A pentagon in the magnetic field B = 2.5

The vertices are (0, 0), (1, 0), (6, 1), (4, 2) and (1, 2). Bound the lowest eigenvalue λ₁ of the continuum (−i∇ − A)², with curl A = B and hard walls.

Bounds, including that on |A|, are rounded outwards (lower ones down, upper ones up). Percentages come from the printed bounds.

The flux is 2.5×7.5/2π = 2.98 quanta. Take A = B(−0.8y + 0.8, 0.2x − 0.4).

corner | A/B | squared
(0, 0) | (0.8, −0.4) | 0.8
(1, 0) | (0.8, −0.2) | 0.68
(6, 1) | (0, 0.8) | 0.64
(4, 2) | (−0.8, 0.4) | 0.8
(1, 2) | (−0.8, −0.2) | 0.68

So |A| ≤ 0.895B, and by the triangle inequality no √λₙ moves faster than 0.895 per unit of B. If the bound so carried for level n exceeds Ritz value n − 1, Lehmann–Goerisch restores tight lower bounds below n. Each step thus spends at least one level. At B = 0, where Lehmann–Goerisch starts the chain from Liu's bound on a higher level, 4.0404 ≤ λ₁ ≤ 4.0405. Each row carries one bound to the next field, checks it against the Ritz value below it, and encloses λ₁ there.

at the old B | new B | carried bound | Ritz | λ₁
λ₁₇ ≥ 38.61 | 0.2 | (√38.61 − 0.179)² ≥ 36.41 | λ₁₆ ≤ 35.94 | 4.043 to 4.044
λ₁₆ ≥ 35.68 | 0.34 | (√35.68 − 0.1253)² ≥ 34.19 | λ₁₅ ≤ 33.87 | 4.049 to 4.050
λ₁₅ ≥ 33.59 | 0.38 | (√33.59 − 0.0358)² ≥ 33.17 | λ₁₄ ≤ 32.85 | 4.051 to 4.052
λ₁₄ ≥ 32.60 | 0.62 | (√32.60 − 0.2148)² ≥ 30.19 | λ₁₃ ≤ 29.94 | 4.070 to 4.071
λ₁₃ ≥ 29.72 | 0.76 | (√29.72 − 0.1253)² ≥ 28.36 | λ₁₂ ≤ 28.22 | 4.085 to 4.086
λ₁₂ ≥ 27.96 | 0.86 | (√27.96 − 0.0895)² ≥ 27.02 | λ₁₁ ≤ 26.76 | 4.098 to 4.099
λ₁₁ ≥ 26.62 | 1.1 | (√26.62 − 0.2148)² ≥ 24.44 | λ₁₀ ≤ 24.35 | 4.134 to 4.135
λ₁₀ ≥ 24.13 | 1.34 | (√24.13 − 0.2148)² ≥ 22.06 | λ₉ ≤ 21.96 | 4.180 to 4.181
λ₉ ≥ 21.81 | 1.56 | (√21.81 − 0.1969)² ≥ 20.00 | λ₈ ≤ 19.84 | 4.229 to 4.230
λ₈ ≥ 19.79 | 1.78 | (√19.79 − 0.1969)² ≥ 18.07 | λ₇ ≤ 17.97 | 4.286 to 4.287
λ₇ ≥ 17.91 | 2.08 | (√17.91 − 0.2685)² ≥ 15.70 | λ₆ ≤ 15.63 | 4.374 to 4.375
λ₆ ≥ 15.59 | 2.24 | (√15.59 − 0.1432)² ≥ 14.47 | λ₅ ≤ 14.35 | 4.427 to 4.428
λ₅ ≥ 14.32 | 2.5 | (√14.32 − 0.2327)² ≥ 12.61 | λ₄ ≤ 11.48 | 4.52081 to 4.52086

After 13 steps with 596 quintic functions (1.9 s), 4.52081 ≤ λ₁ ≤ 4.52086, a width of 0.010% of the magnetic shift, which is about 4.52086 − 4.0404 = 0.48046. Also 6.272 ≤ λ₂ ≤ 6.273 and 8.597 ≤ λ₃ ≤ 8.599. The Landau bound λ₁ ≥ B reaches 55% of λ₁, and the diamagnetic bound, which is the field-free 4.0404, reaches 89%. Uncertified, the field-free state has the position covariance C ≈ [0.453, 0.048; 0.048, 0.106], so its shift B² det C/tr C ≈ 0.511 in the best linear gauge is 1.06 times the true one.